Relaxation rate of a kinetically constrained spin chain

In equilibrium the sites of an infinite chain independently hold 0 or 1, with probabilities 1/2 and 1/2. Site i is redrawn at rate 1 in the surroundings ·10, at rate 2 in the surroundings ·11 and at rate 3 in the surroundings ·00 (the dot is site i), and is frozen otherwise. Bound the generator's gap Δ.

All bounds are rounded outwards (lower ones down, upper ones up). The percentage width comes from the printed bounds, as does the percentage after “at least”, which is rounded down.

Minus the generator is H = Σhᵢ, where hᵢ = g(1 − average over site i), and the rate g depends on the context, which is written with a dot for that site. A site with 11 on its right is always mobile, so that string can spread to free any site, and only constants are invariant.

On 2 free sites (in parentheses) between fixed ones, the nonzero blocks of H are
(00,01,10,11)00: [[6,−3,−3,0], [−3,4,0,−1], [−3,0,6,−3], [0,−1,−3,4]]/2, characteristic polynomial x(x − 3)(x² − 7x + 9), eigenvalues 0, (7 − √13)/2, 3, (7 + √13)/2
(00,10)01: [[3,−3], [−3,3]]/2, eigenvalues 0, 3
(00,01,10,11)10: [[1,−1,0,0], [−1,3,0,−2], [0,0,1,−1], [0,−2,−1,3]]/2, characteristic polynomial x(x − 1)(x² − 3x + 1), eigenvalues 0, (3 − √5)/2, 1, (3 + √5)/2
(00,01,10,11)11: [[1,−1,0,0], [−1,2,0,−1], [0,0,1,−1], [0,−1,−1,2]], characteristic polynomial x(x − 2)(x² − 4x + 2), eigenvalues 0, 2 − √2, 2, 2 + √2
(01,11)01: [[1,−1], [−1,1]]/2, eigenvalues 0, 1

On 3 free sites, the slowest blocks of H are
(000,001,010,011,100,101,110,111)10: [[4,−1,0,0,−3,0,0,0], [−1,3,0,−2,0,0,0,0], [0,0,2,−1,0,0,−1,0], [0,−2,−1,5,0,0,0,−2], [−3,0,0,0,4,−1,0,0], [0,0,0,0,−1,3,0,−2], [0,0,−1,0,0,0,2,−1], [0,0,0,−2,0,−2,−1,5]]/2, characteristic polynomial x(x − 1)(x² − 3x + 1)(4x⁴ − 40x³ + 136x² − 180x + 79), eigenvalues 0, (3 − √5)/2, 0.932, 1, 1.48, …
(000,001,010,011,100,101,110,111)11: [[5,−2,0,0,−3,0,0,0], [−2,4,0,−2,0,0,0,0], [0,0,3,−2,0,0,−1,0], [0,−2,−2,6,0,0,0,−2], [−3,0,0,0,5,−2,0,0], [0,0,0,0,−2,4,0,−2], [0,0,−1,0,0,0,3,−2], [0,0,0,−2,0,−2,−2,6]]/2, characteristic polynomial x(x − 2)(x² − 4x + 2)(x⁴ − 12x³ + 49x² − 78x + 41), eigenvalues 0, 2 − √2, 1.10, 1.82, 2, …
(001,011,101,111)01: [[1,−1,0,0], [−1,3,0,−2], [0,0,1,−1], [0,−2,−1,3]]/2, characteristic polynomial x(x − 1)(x² − 3x + 1), eigenvalues 0, (3 − √5)/2, 1, (3 + √5)/2

A short certificate, checked exactly, is M = 0.07{h₁,h₂} + 0.45{h₂,h₃} + 0.34{h₃,h₄} + 0.14{h₄,h₅} + 0.54{h₁,h₃} + 0.16{h₂,h₄} + 0.3{h₃,h₅} + 0.4{h₁,h₄} + 0.6{h₂,h₅} + {h₁,h₅} + ΣᵢΣ_P aᵢ(P) g(P) Pᵢ ≥ 0, where h = Σg(P) P, with one projector P for each context:
context | g | a₁, a₂, a₃, a₄, a₅ | g − Σa
·00 | 3 | 0.8, 0.45, 0.9, 0.05, 0.26 | 0.54
·10 | 1 | −0.2, −0.06, 0.35, 0.3, 0.07 | 0.54
·11 | 2 | 0.2, 0.36, 0.4, 0.4, 0.1 | 0.54
The anticommutators have total weight 1 at each distance up to 4, as in H², and farther terms commute and have products ≥ 0. So the translates of M add up to at most H² − 0.54H, and Δ ≥ 0.54.

Upper bounds. A test function Σₓe^(ikx)uₓ gives Δ ≤ f/S, its Dirichlet form over its variance, per site. Below, [w] is 1 where the string w occurs and 0 elsewhere. For u = [101] at k = π, f sums probability × rate × |change|² over one direction of each move that contributes: 10(1→0)00 1/32 × 3/2 × 1; 10(1→0)10 1/32 × 1/2 × 1; 10(1→0)11 1/32 × 1 × 1; 1(1→0)10 1/16 × 1/2 × 1; 1(1→0)11 1/16 × 1 × 1. S is the Fourier sum of the covariances at all distances. The best few distinct bounds from each length of string, with k the best multiple of π/2 or π/3 for each u:
u | mean | covariance at distance 0, 1, … | k | S | f | Δ ≤
[0] | 1/2 | 1/4 | 0 | 1/4 | 3/8 | 3/2
[00] | 1/4 | 3/16, 1/16 | 0 | 5/16 | 9/16 | 9/5
[001] | 1/8 | 7/64, −1/64, −1/64 | π/3 | 7/64 | 9/64 | 9/7
[101] | 1/8 | 7/64, −1/64, 1/64 | π | 11/64 | 3/16 | 12/11
[1010] | 1/16 | 15/256, −1/256, 3/256, −1/256 | π | 25/256 | 9/64 | 36/25
[10101] | 1/32 | 31/1024, −1/1024, 7/1024, −1/1024, … | π | 51/1024 | 9/128 | 24/17
[101010] | 1/64 | 63/4096, −1/4096, 15/4096, −1/4096, … | π | 105/4096 | 49/1024 | 28/15
Optimizing u on 2, 3, 7, 9 sites (2, 4, 64, 256 parameters, 0.6 s) gives Δ ≤ 3/2, 0.986, 0.8866, 0.8853.

Lower bounds. Let εₘ be the least nonzero level of m consecutive terms with the worst fixed boundary. Terms more than 2 apart commute, so their products are ≥ 0, and ‖h‖ ≤ 3. Squaring the block and adding its translates, as Knabe did, then gives Δ ≥ (mεₘ − 2² × 3)/(m − 2), which no length below makes positive. More flexibly, a semidefinite program makes Σᵢⱼhᵢhⱼ/(m − |i − j|) − γΣhᵢ/m + Y⊗1 − 1⊗Y ≥ 0 on the block, where Y acts on the excited states of m − 1 terms, within each class of strings that they connect. Over all translates Y cancels and only distant products are missing, so H² ≥ γH and Δ ≥ γ.
m | largest matrix | εₘ ≥ | that boundary | unknowns in Y | γ | seconds
3 | 8 | 0.3819 | …10 | 20 | 0.336 | 0.03
4 | 16 | 0.3819 | …10 | 96 | 0.674 | 0.05
5 | 32 | 0.3819 | …10 | 416 | 0.851 | 0.1
6 | 64 | 0.3819 | …10 | 1728 | 0.8752 | 2
7 | 128 | 0.3819 | …10 | 7040 | 0.8831 | 61
8 | 256 | 0.3819 | …10 | – | not run | 0.1

What mattered at m = 6. Each version of that inequality is limited by a worst block state (uncertified), whose products at distance 0, 1, … add up to about the best γ, in units of its energy. With Y = 0 it has ≈0, ≈0, ≈0, 15, 50, 35% of its energy on successive terms (averaged over degenerate states), whereas Y forces equal shares.
version | % of its energy in the leading contexts | products by distance | γ
Y = 0 | ·10: 69, ·11: 31 | 1.308, −1.108, ≈0, ≈0, ≈0, ≈0 | 0.199
no products beyond distance 2 | ·11: 47, ·10: 35, ·00: 18 | 1.822, −0.566, −0.649 | 0.606
full | ·11: 46, ·10: 30, ·00: 24 | 1.944, −0.424, −0.758, 0.065, 0.042, 0.005 | 0.8752

So 0.8831 ≤ Δ ≤ 0.8853, a width of 0.25% of the upper bound. The level ε₈ ≤ 0.3820, with ≈0, ≈0, ≈0, ≈0, ≈0, 14, 50, 36% of its energy on successive terms (averaged over its degenerate states), lies at least 56% below Δ: the ends put it inside the bulk gap.